Handy–Bessis bounds for the double well x⁶ − x⁴

A particle on the whole line has H = ½p² + V, with V = x⁶ − x⁴ and ħ = m = 1. V has local minima of −0.148 at x ≈ ±0.816; a local maximum of 0 at x = 0. Bound the lowest level, E₀.

Bounds, including derived ones, are rounded outwards (lower ones down, upper ones up). Widths come from the printed numbers.

The lowest state has no node, so μₜ = ∫xᵗψ dx are the moments of a positive measure. For a test function h, (H − E)h = R with
  R = −0.5h″ + (x⁶ − x⁴ − E)h.
At E = E₀, ∫Rψ dx = 0. Taking h = xᵗ for even t gives
  μₜ₊₆ − μₜ₊₄ − Eμₜ − 0.5t(t − 1)μₜ₋₂ = 0
With μ₀ = 1, in terms of E, μ₂ and μ₄,
  μ₆ = E + μ₄
  μ₈ = 1 + E + Eμ₂ + μ₄
  μ₁₀ = 1 + E + 6μ₂ + Eμ₂ + μ₄ + Eμ₄
  μ₁₂ = 1 + E + E² + 6μ₂ + Eμ₂ + 16μ₄ + 2Eμ₄
  μ₁₄ = 1 + 30E + 2E² + 6μ₂ + Eμ₂ + E²μ₂ + 44μ₄ + 3Eμ₄

Their Hankel matrix must be positive. For instance,
  μ₂μ₆ − μ₄² = Eμ₂ + μ₂μ₄ − μ₄² ≥ 0
  μ₄μ₈ − μ₆² = −E² + μ₄ − Eμ₄ + Eμ₂μ₄ ≥ 0
Where that fails, some h has R > 0, which the integral above forbids at E₀. At E = 0.15,
  h = x⁴ − 10x² + 25.5
  h″ = 12x² − 20
  R = x¹⁰ − 11x⁸ + 35.5x⁶ − 25.65x⁴ − 4.5x² + 6.175
R is positive, with minimum 0.11 at x ≈ ±0.867. As h > 0 too, the local energy E + R/h exceeds E, and E₀ > 0.15 (Barta).
At E = 0.7,
  h = x⁶ − 20x⁴ + 130x² − 187
  h″ = 30x⁴ − 240x² + 260
  R = x¹² − 21x¹⁰ + 150x⁸ − 317.7x⁶ + 186x⁴ + 29x² + 0.9
R is positive, with minimum 0.90 at x = 0. Here h changes sign at x ≈ ±1.41. Kept only where h < 0, so that hR < 0, the test function is a trial state of energy below E, so E₀ < 0.7.
The table has the best bounds found as more moments are used, each with an exactly checked h. Diagonalization guides the search for E. The interval's width is relative to the first excitation energy, E₁ − E₀ ≈ 1.46.

moments up to | largest parity block | E₀ | width | seconds
x⁶ | 2 | ≥ −0.16 | — | 0.01
x⁸ | 3 | ≥ −0.16 | — | 0.02
x¹⁰ | 3 | ≥ 0.17 | — | 0.02
x¹² | 4 | [0.38, 0.67] | 0.20 | 0.02
x¹⁴ | 4 | [0.38, 0.53] | 0.10 | 0.02
x¹⁶ | 5 | [0.39, 0.510] | 0.082 | 0.03
x²⁰ | 6 | [0.458, 0.4697] | 0.0080 | 0.03
x²⁴ | 7 | [0.46543, 0.4680] | 0.0018 | 0.03
x²⁸ | 8 | [0.46543, 0.46598] | 3.8×10⁻⁴ | 0.04
x³² | 9 | [0.465809, 0.465867] | 4.0×10⁻⁵ | 0.05
x⁴⁰ | 11 | [0.4658324, 0.46583424] | 1.3×10⁻⁶ | 0.07

Any positive factor may multiply both the measure and the test function, which changes the recursion. With moments up to x¹⁴, and factors scaled to the diagonalized state's size:

factor | E₀ | width
exp(−0.3x²) | [0.40, 0.56] | 0.11
exp(−0.8x²) | [0.447, 0.57] | 0.084
exp(−2x²) | [0.424, 0.508] | 0.058
exp(−0.2x⁴) | [0.443, 0.54] | 0.066
exp(−0.5x⁴) | ≤ 0.482 | —
exp(−x⁴) | ≤ 0.56 | —

With the factor exp(−2x²),
  R = −0.5h″ + 4xh′ + (x⁶ − x⁴ − 8x² + 2 − E)h
  μₜ₊₆ − μₜ₊₄ − 8μₜ₊₂ + [2(2t + 1) − E]μₜ − 0.5t(t − 1)μₜ₋₂ = 0
At E = 0.42,
  h = x¹⁰ + 2000x⁶ + 4500x⁴ + 6050x² + 3840
  h′ = 10x⁹ + 12000x⁵ + 18000x³ + 12100x
  h″ = 90x⁸ + 60000x⁴ + 54000x² + 12100
  R = x¹⁶ − x¹⁴ + 1992x¹² + 2541.58x¹⁰ − 14495x⁸ + 12950x⁶ − 3130x⁴ + 239x² + 17.2
R is positive, with minimum 17 at x = 0. Also h > 0, so E₀ > 0.42.
At E = 0.472,
  h = x¹⁰ − x⁸ − 4x⁶ − 12x⁴ − 16.63x² − 10.88
  h′ = 10x⁹ − 8x⁷ − 24x⁵ − 48x³ − 33.26x
  h″ = 90x⁸ − 56x⁶ − 120x⁴ − 144x² − 33.26
  R = x¹⁶ − 2x¹⁴ − 11x¹² + 41.528x¹⁰ − 51.158x⁸ + 27.638x⁶ − 6.416x⁴ + 0.58936x² + 0.00536
R is positive, with minimum 0.0054 at x = 0. Here h changes sign at x ≈ ±1.88, so E₀ < 0.472.

moments up to | E₀ with this factor | width | seconds
x⁶ | ≥ −10.03 | — | 0.01
x⁸ | [−3.19, 2.20] | 3.7 | 0.02
x¹⁰ | [0.16, 1.11] | 0.65 | 0.02
x¹² | [0.424, 0.69] | 0.18 | 0.02
x¹⁴ | [0.424, 0.508] | 0.058 | 0.02
x¹⁶ | [0.433, 0.4704] | 0.026 | 0.02
x²⁰ | [0.4653, 0.4701] | 0.0033 | 0.03
x²⁴ | [0.4653, 0.46590] | 4.1×10⁻⁴ | 0.03
x²⁸ | [0.465826, 0.46590] | 5.1×10⁻⁵ | 0.04
x³² | [0.465827, 0.4658349] | 5.4×10⁻⁶ | 0.06
x⁴⁰ | [0.46583388, 0.46583399] | 7.5×10⁻⁸ | 0.09

Perturbation theory about the oscillator 1.28x², whose lowest state is exp(−0.8x²), multiplies that state by 1 + h₁ + h₂ + …, with
  h₁ = (14451x² − 5400x⁴ − 6400x⁶)/61440
  h₂ = (19626805755x² + 10746071604x⁴ + 3937252800x⁶ + 1191148800x⁸ + 645120000x¹⁰ + 163840000x¹²)/30198988800
Its partial sums, of the terms as rounded, compare with the best bounds on E₀ as follows.

order | energy term | sum | (sum − nearer bound)/(E₁ − E₀)
0 and 1 | 11567/20480 ≈ 0.5648 | 0.5648 | 0.068
2 | ≈ −0.6499 | −0.0851 | −0.38
3 | ≈ 9.2979 | 9.2128 | 6.0
4 | ≈ −250.4603 | −241.2475 | −170

Let E* be the lowest level for odd states. With test functions x exp(−2x²) h,
  R = −0.5h″ + (4x − x⁻¹)h′ + (x⁶ − x⁴ − 8x² + 6 − E)h
  μₜ₊₆ − μₜ₊₄ − 8μₜ₊₂ + [2(2t + 3) − E]μₜ − 0.5t(t + 1)μₜ₋₂ = 0
  μ₆ = −6 + E + 8μ₂ + μ₄
  μ₈ = −3 + E − 6μ₂ + Eμ₂ + 9μ₄
  μ₁₀ = −51 + 9E + 68μ₂ + Eμ₂ − 5μ₄ + Eμ₄
At E = 1.83,
  h = x¹⁰ − 10x⁸ + 25x⁶ + 40x⁴ + 70x² + 51
  h′ = 10x⁹ − 80x⁷ + 150x⁵ + 160x³ + 140x
  h″ = 90x⁸ − 560x⁶ + 750x⁴ + 480x² + 140
  R = x¹⁶ − 11x¹⁴ + 27x¹² + 139.17x¹⁰ − 586.7x⁸ + 725.25x⁶ − 329.2x⁴ + 43.9x² + 2.67
R is positive, with minimum 0.45 at x ≈ ±0.645. Also h > 0, so E* > 1.83.
At E = 1.98,
  h = x⁸ − 2.5x⁶ − 3x⁴ − 6.7x² − 4.7
  h′ = 8x⁷ − 15x⁵ − 12x³ − 13.4x
  h″ = 56x⁶ − 75x⁴ − 36x² − 13.4
  R = x¹⁴ − 3.5x¹² − 8.5x¹⁰ + 52.32x⁸ − 80.05x⁶ + 50.74x⁴ − 12.934x² + 1.206
R is positive, with minimum 0.082 at x ≈ ±0.474. Here h changes sign at x ≈ ±1.96, so E* < 1.98.
Moments up to x⁴⁰ put E* in [1.92552512, 1.92552534], and E* − E₀ in [1.45969113, 1.45969146].